Three-index inequalities that P, Q and G leave violated: BeB⁻ at 2.45 Å (triplet), in 6-31G**

BeB⁻, with its nuclei 2.45 Å apart along z. We keep 6 electrons in 26 localized ROHF/6-31G** orbitals of the triplet, and freeze 4 core electrons. Filled in Hartree–Fock: 1 = s(Be), 2 = s(B). Half filled: 3 = πx(Be–B), 4 = πy(Be–B). Empty: 5 = pz(Be), 6 = πx*(Be–B), 7 = πy*(Be–B), 8 = pz(B). Outer (empty, and beyond the valence shells): 9–17 = s, px, py, pz, dxy, dyz, dz², dxz, dx²−y² on Be; 18–26 = s, px, py, pz, dxy, dyz, dz², dxz, dx²−y² on B.

H is the Hamiltonian in these orbitals, defined by its integrals rounded to doubles, and E₀ is its lowest triplet energy, in this finite basis and not the continuum. Energies are in millihartree, measured from the Hartree–Fock energy, rounded to −39.06761 hartree. Hartree–Fock means the solution that our iterations reach, which need not be the lowest. Bounds are proved, rounding errors included, and other numbers are only computed. The bounds are rounded outwards, and the windows between them come from the printed numbers. A solve can stop short of its optimum, usually by under 0.1 millihartree, so two solves of the same program can differ slightly.

A lower bound L comes from a semidefinite program that writes H − L as a sum of squares, plus terms that vanish at this electron number and spin. The P, Q and G conditions supply the squares O†O in which O is a sum of terms a_p a_q (P), of terms a†_p a†_q (Q), or of terms a†_p a_q and a constant (G). The T2′ condition supplies (C + u)†(C + u) + (C + v)(C + v)†, whose three-body parts cancel. Here C is a sum of cubic terms a†_p a_q a_r, and u and v are sums of single annihilators. The T1 condition supplies C†C + CC† with C a sum of terms a_p a_q a_r. We take the state with S_z = S, and call cubic terms doublet or quartet as they change S_z by ½ or 3/2. The quartet part of T2′ has no u or v, so it is plain T2. The dual program minimizes the energy over one- and two-electron density matrices that give the vanishing terms a zero mean and no allowed square a negative one. No real state need have these relaxed density matrices. A square's mean is a quadratic form in its coefficients, so each condition says that this form's matrix has no negative eigenvalue. To write it, we normal-order the terms with respect to Hartree–Fock, and count distinct products of spin-orbital operators as orthonormal.

An upper bound comes from a trial state, for which we try two or more choices of orbitals and starting point, suggested by a rough solve with the whole T2′ doublet, and keep the most promising. Apart from the bound, we compute the state's second-order perturbation correction, from a random sample of its terms if there are too many to sum.

A selected-CI trial state of about 700,000 determinants in localized orbitals gives E₀ ≤ −135.0, and second-order perturbation theory would lower its energy by less than 0.01. P, Q and G give E₀ ≥ −165.2, so the window between the bounds is 30.2 wide.

We show by hand that no state has the relaxed density matrices of P, Q and G. Any C that is cubic in creators and annihilators has {C†, C} = C†C + CC† ≥ 0, and this anticommutator is at most a two-electron operator. To find short C that violate it, we take the terms that weigh most in the lowest eigenvectors of the T1 and T2 matrices, up to 900 for each spin and symmetry, and run a beam search over sums of up to four of them. Here are a few, picked for both violation and variety, with their coefficients rounded to integers. Spin orbitals are written as an orbital's number and a spin, n is a†a, and means are in thousandths. Everything is real, so ⟨{B†, A}⟩ = ⟨{A†, B}⟩.

Inequality 1 is of type T1, on 3 = πx(Be–B), 4 = πy(Be–B), 6 = πx*(Be–B) and 7 = πy*(Be–B).
Let A = a7↑ a4↑ a3↑ and B = a7↑ a6↑ a4↑.
{A†, A} = 1 − n3↑ − n4↑ − n7↑ + n3↑ n4↑ + n3↑ n7↑ + n4↑ n7↑
{B†, B} = 1 − n4↑ − n6↑ − n7↑ + n4↑ n6↑ + n4↑ n7↑ + n6↑ n7↑
{A†, B} = a†3↑ a6↑ − n4↑ a†3↑ a6↑ − n7↑ a†3↑ a6↑
operator | trial state | relaxed
n3↑ | 909.27 | 689.22
n4↑ | 909.21 | 689.23
n7↑ | 91.98 | 84.24
n3↑ n4↑ | 836.31 | 394.60
n3↑ n7↑ | 77.34 | 62.50
n4↑ n7↑ | 22.15 | 7.92
a†3↑ a6↑ | 138.68 | 102.04
n4↑ a†3↑ a6↑ | 148.56 | 77.34
n7↑ a†3↑ a6↑ | −11.10 | −12.87
n6↑ | 91.91 | 84.25
n4↑ n6↑ | 77.28 | 62.50
n6↑ n7↑ | 11.65 | 16.16
At the relaxed density matrices:
⟨{A†, A}⟩ = 1000 − 689.22 − 689.23 − 84.24 + 394.60 + 62.50 + 7.92 = 2.33
⟨{B†, B}⟩ = 1000 − 689.23 − 84.25 − 84.24 + 62.50 + 7.92 + 16.16 = 228.86
⟨{A†, B}⟩ = 102.04 − 77.34 + 12.87 = 37.57
Take C = 5A − B. Then ⟨{C†, C}⟩ = 25·2.33 + 228.86 − 10·37.57 = −88.59.
That is negative, where the trial state gives 639.28. Imposing T1 on these triples of orbitals, with every choice of spins, raises the lower bound by less than 0.01.

Inequality 2 is of type T2, on 4 = πy(Be–B) and 7 = πy*(Be–B).
Let A = a†7↓ a7↑ a4↑ and B = a†4↓ a7↑ a4↑.
{A†, A} = n7↓ + n4↑ n7↑ − n4↑ n7↓ − n7↑ n7↓
{B†, B} = n4↓ + n4↑ n7↑ − n4↑ n4↓ − n4↓ n7↑
{A†, B} = a†4↓ a7↓ − n4↑ a†4↓ a7↓ − n7↑ a†4↓ a7↓
operator | trial state | relaxed
n7↓ | 19.6 | 32.6
n4↑ n7↑ | 22.1 | 7.9
n4↑ n7↓ | 14.9 | 14.7
n7↑ n7↓ | 14.0 | 23.8
a†4↓ a7↓ | 0.9 | 4.2
n4↑ a†4↓ a7↓ | 3.5 | 5.7
n7↑ a†4↓ a7↓ | 3.7 | 6.4
n4↓ | 15.4 | 36.3
n4↑ n4↓ | 9.0 | 18.4
n4↓ n7↑ | 7.6 | 17.4
At the relaxed density matrices:
⟨{A†, A}⟩ = 32.6 + 7.9 − 14.7 − 23.8 = 2.0
⟨{B†, B}⟩ = 36.3 + 7.9 − 18.4 − 17.4 = 8.4
⟨{A†, B}⟩ = 4.2 − 5.7 − 6.4 = −7.9
Take C = 2A + B. Then ⟨{C†, C}⟩ = 4·2.0 + 8.4 − 4·7.9 = −15.2.
That is negative, where the trial state gives 46.9. Imposing T2′ on these triples of orbitals, with every choice of spins and any u and v, raises the lower bound by less than 0.01.

Inequality 3 is of type T2, on 3 = πx(Be–B), 4 = πy(Be–B), 6 = πx*(Be–B) and 7 = πy*(Be–B).
Let A = a†6↑ a7↑ a4↑, B = a†7↓ a6↓ a4↑ and D = a†3↑ a7↑ a4↑.
{A†, A} = n6↑ − n4↑ n6↑ + n4↑ n7↑ − n6↑ n7↑
{B†, B} = n7↓ + n4↑ n6↓ − n4↑ n7↓ − n6↓ n7↓
{D†, D} = n3↑ − n3↑ n4↑ − n3↑ n7↑ + n4↑ n7↑
{A†, B} = a†7↑ a†7↓ a6↓ a6↑
{A†, D} = a†3↑ a6↑ − n4↑ a†3↑ a6↑ − n7↑ a†3↑ a6↑
{B†, D} = a†3↑ a†6↓ a7↓ a7↑
operator | trial state | relaxed
n6↑ | 91.91 | 84.25
n4↑ n6↑ | 77.28 | 62.50
n4↑ n7↑ | 22.15 | 7.92
n6↑ n7↑ | 11.65 | 16.16
a†7↑ a†7↓ a6↓ a6↑ | 13.40 | 22.21
a†3↑ a6↑ | 138.68 | 102.04
n4↑ a†3↑ a6↑ | 148.56 | 77.34
n7↑ a†3↑ a6↑ | −11.10 | −12.87
n7↓ | 19.62 | 32.58
n4↑ n6↓ | 18.38 | 20.03
n4↑ n7↓ | 14.88 | 14.71
n6↓ n7↓ | 0.07 | 0.19
a†3↑ a†6↓ a7↓ a7↑ | −1.75 | 2.49
n3↑ | 909.27 | 689.22
n3↑ n4↑ | 836.31 | 394.60
n3↑ n7↑ | 77.34 | 62.50
At the relaxed density matrices:
⟨{A†, A}⟩ = 84.25 − 62.50 + 7.92 − 16.16 = 13.51
⟨{B†, B}⟩ = 32.58 + 20.03 − 14.71 − 0.19 = 37.71
⟨{D†, D}⟩ = 689.22 − 394.60 − 62.50 + 7.92 = 240.04
⟨{A†, B}⟩ = 22.21
⟨{A†, D}⟩ = 102.04 − 77.34 + 12.87 = 37.57
⟨{B†, D}⟩ = 2.49
Take C = 6A − 3B − D. Then ⟨{C†, C}⟩ = 36·13.51 + 9·37.71 + 240.04 − 36·22.21 − 12·37.57 + 6·2.49 = −169.67.
That is negative, where the trial state gives 622.36. Imposing T2′ on these triples of orbitals, with every choice of spins and any u and v, raises the lower bound by less than 0.01.

Inequality 4 is of type T2, on 1 = s(Be), 2 = s(B), 3 = πx(Be–B), 6 = πx*(Be–B) and 8 = pz(B).
Let A = a†6↓ a6↑ a3↑, B = a†3↓ a6↑ a3↑, D = a†1↓ a8↑ a6↑ and F = a†2↓ a8↑ a6↑.
{A†, A} = n6↓ + n3↑ n6↑ − n3↑ n6↓ − n6↑ n6↓
{B†, B} = n3↓ + n3↑ n6↑ − n3↑ n3↓ − n3↓ n6↑
{D†, D} = n1↓ + n6↑ n8↑ − n1↓ n6↑ − n1↓ n8↑
{F†, F} = n2↓ + n6↑ n8↑ − n2↓ n6↑ − n2↓ n8↑
{A†, B} = a†3↓ a6↓ − n3↑ a†3↓ a6↓ − n6↑ a†3↓ a6↓
{A†, D} = a†3↑ a†1↓ a6↓ a8↑
{A†, F} = a†3↑ a†2↓ a6↓ a8↑
{B†, D} = a†3↑ a†1↓ a3↓ a8↑
{B†, F} = a†3↑ a†2↓ a3↓ a8↑
{D†, F} = a†2↓ a1↓ − n6↑ a†2↓ a1↓ − n8↑ a†2↓ a1↓
operator | trial state | relaxed
n6↓ | 19.62 | 32.58
n3↑ n6↑ | 22.15 | 7.93
n3↑ n6↓ | 14.88 | 14.72
n6↑ n6↓ | 14.04 | 23.79
a†3↓ a6↓ | 0.85 | 4.20
n3↑ a†3↓ a6↓ | 3.52 | 5.71
n6↑ a†3↓ a6↓ | 3.75 | 6.43
a†3↑ a†1↓ a6↓ a8↑ | −45.32 | −51.53
a†3↑ a†2↓ a6↓ a8↑ | 14.49 | 20.46
n3↓ | 15.41 | 36.31
n3↑ n3↓ | 9.02 | 18.39
n3↓ n6↑ | 7.61 | 17.42
a†3↑ a†1↓ a3↓ a8↑ | 16.38 | 15.12
a†3↑ a†2↓ a3↓ a8↑ | −1.60 | 13.44
n1↓ | 873.55 | 815.71
n6↑ n8↑ | 13.84 | 41.20
n1↓ n6↑ | 53.00 | 25.32
n1↓ n8↑ | 55.47 | 271.61
a†2↓ a1↓ | 36.32 | 44.07
n6↑ a†2↓ a1↓ | 8.96 | −1.25
n8↑ a†2↓ a1↓ | 10.04 | 26.85
n2↓ | 926.29 | 907.83
n2↓ n6↑ | 76.95 | 58.31
n2↓ n8↑ | 49.68 | 317.73
At the relaxed density matrices:
⟨{A†, A}⟩ = 32.58 + 7.93 − 14.72 − 23.79 = 2.00
⟨{B†, B}⟩ = 36.31 + 7.93 − 18.39 − 17.42 = 8.43
⟨{D†, D}⟩ = 815.71 + 41.20 − 25.32 − 271.61 = 559.98
⟨{F†, F}⟩ = 907.83 + 41.20 − 58.31 − 317.73 = 572.99
⟨{A†, B}⟩ = 4.20 − 5.71 − 6.43 = −7.94
⟨{A†, D}⟩ = −51.53
⟨{A†, F}⟩ = 20.46
⟨{B†, D}⟩ = 15.12
⟨{B†, F}⟩ = 13.44
⟨{D†, F}⟩ = 44.07 + 1.25 − 26.85 = 18.47
Take C = 15A + 7B + D − F. Then ⟨{C†, C}⟩ = 225·2.00 + 49·8.43 + 559.98 + 572.99 − 210·7.94 − 30·51.53 − 30·20.46 + 14·15.12 − 14·13.44 − 2·18.47 = −1844.48.
That is negative, where the trial state gives 2583.82. Imposing T2′ on these triples of orbitals, with every choice of spins and any u and v, raises the lower bound by 0.01.

Inequality 5 is of type T2, on 1 = s(Be), 3 = πx(Be–B), 4 = πy(Be–B), 6 = πx*(Be–B), 7 = πy*(Be–B) and 8 = pz(B).
Let A = a†7↑ a6↑ a3↑, B = a†6↓ a7↓ a3↑, D = a†4↑ a6↑ a3↑ and F = a†1↓ a7↓ a8↑.
{A†, A} = n7↑ + n3↑ n6↑ − n3↑ n7↑ − n6↑ n7↑
{B†, B} = n6↓ − n3↑ n6↓ + n3↑ n7↓ − n6↓ n7↓
{D†, D} = n4↑ − n3↑ n4↑ + n3↑ n6↑ − n4↑ n6↑
{F†, F} = n1↓ − n1↓ n8↑ + n7↓ n8↑ − n1↓ n7↓
{A†, B} = a†6↑ a†6↓ a7↓ a7↑
{A†, D} = a†4↑ a7↑ − n3↑ a†4↑ a7↑ − n6↑ a†4↑ a7↑
{A†, F} = 0
{B†, D} = a†4↑ a†7↓ a6↓ a6↑
{B†, F} = −a†3↑ a†1↓ a6↓ a8↑
{D†, F} = 0
operator | trial state | relaxed
n7↑ | 91.98 | 84.24
n3↑ n6↑ | 22.15 | 7.93
n3↑ n7↑ | 77.34 | 62.50
n6↑ n7↑ | 11.65 | 16.16
a†6↑ a†6↓ a7↓ a7↑ | 13.40 | 22.21
a†4↑ a7↑ | 138.81 | 102.03
n3↑ a†4↑ a7↑ | 148.67 | 77.34
n6↑ a†4↑ a7↑ | −11.09 | −12.87
n6↓ | 19.62 | 32.58
n3↑ n6↓ | 14.88 | 14.72
n3↑ n7↓ | 18.38 | 20.03
n6↓ n7↓ | 0.07 | 0.19
a†4↑ a†7↓ a6↓ a6↑ | −1.75 | 2.49
a†3↑ a†1↓ a6↓ a8↑ | −45.32 | −51.53
n4↑ | 909.21 | 689.23
n3↑ n4↑ | 836.31 | 394.60
n4↑ n6↑ | 77.28 | 62.50
n1↓ | 873.55 | 815.71
n1↓ n8↑ | 55.47 | 271.61
n7↓ n8↑ | 3.64 | 19.10
n1↓ n7↓ | 1.85 | 1.81
At the relaxed density matrices:
⟨{A†, A}⟩ = 84.24 + 7.93 − 62.50 − 16.16 = 13.51
⟨{B†, B}⟩ = 32.58 − 14.72 + 20.03 − 0.19 = 37.70
⟨{D†, D}⟩ = 689.23 − 394.60 + 7.93 − 62.50 = 240.06
⟨{F†, F}⟩ = 815.71 − 271.61 + 19.10 − 1.81 = 561.39
⟨{A†, B}⟩ = 22.21
⟨{A†, D}⟩ = 102.03 − 77.34 + 12.87 = 37.56
⟨{B†, D}⟩ = 2.49
⟨{B†, F}⟩ = 51.53
Take C = 15A − 9B − 2D + F. Then ⟨{C†, C}⟩ = 225·13.51 + 81·37.70 + 4·240.06 + 561.39 − 270·22.21 − 60·37.56 + 36·2.49 − 18·51.53 = −1473.12.
That is negative, where the trial state gives 3843.94. Imposing T2′ on these triples of orbitals, with every choice of spins and any u and v, raises the lower bound by 0.01.

Now we try longer operators. For each condition below we find the lowest eigenvector of its whole matrix at the relaxed density matrices of P, Q and G. We rank its cubic terms by their squared coefficient times their diagonal element's height above that eigenvalue. We take the highest, with every choice of spins on the same orbitals, and impose the condition on those alone, with any u and v for T2′. The eigenvalues are those of that smaller matrix, in thousandths. A negative eigenvalue is a violation, and any above −0.05 is shown as 0.

T1 doublet:
cubic terms | lowest eigenvalue | fifth | E₀ ≥ | gain
28 | −4.9 | 0 | −165.2 | 0.0
88 | −18.6 | 0 | −164.9 | 0.3
304 | −21.2 | −2.9 | −164.7 | 0.5
996 | −22.0 | −5.9 | −164.5 | 0.7
2778 | −22.2 | −6.4 | −164.4 | 0.8
16900 (all) | −22.2 | −16.7 | −163.2 | 2.0

T1 quartet:
cubic terms | lowest eigenvalue | fifth | E₀ ≥ | gain
20 | −1.4 | 0 | −165.2 | 0.0
60 | −5.0 | 0 | −165.2 | 0.0
200 | −7.3 | 0 | −165.2 | 0.0
600 | −7.6 | 0 | −165.2 | 0.0
5200 (all) | −7.6 | −3.7 | −165.2 | 0.0

T2 quartet:
cubic terms | lowest eigenvalue | fifth | E₀ ≥ | gain
20 | −14.3 | 0 | −165.1 | 0.1
60 | −22.1 | −1.1 | −164.8 | 0.4
200 | −24.1 | −9.1 | −164.2 | 1.0
600 | −24.6 | −11.0 | −163.7 | 1.5
2000 | −24.8 | −11.5 | −162.4 | 2.8
16900 (all) | −24.8 | −14.7 | −158.6 | 6.6

T2′ doublet:
cubic terms | lowest eigenvalue | fifth | E₀ ≥ | gain
48 | −3.6 | 0 | −165.2 | 0.0
148 | −27.2 | −2.0 | −164.2 | 1.0
406 | −57.2 | −22.6 | −159.6 | 5.6
1086 | −67.0 | −35.9 | −155.2 | 10.0
3304 | −69.6 | −40.7 | −150.3 | 14.9
7998 | −69.8 | −42.2 | −145.6 | 19.6
52052 (all) | −69.8 | −48.7 | −138.8 | 26.4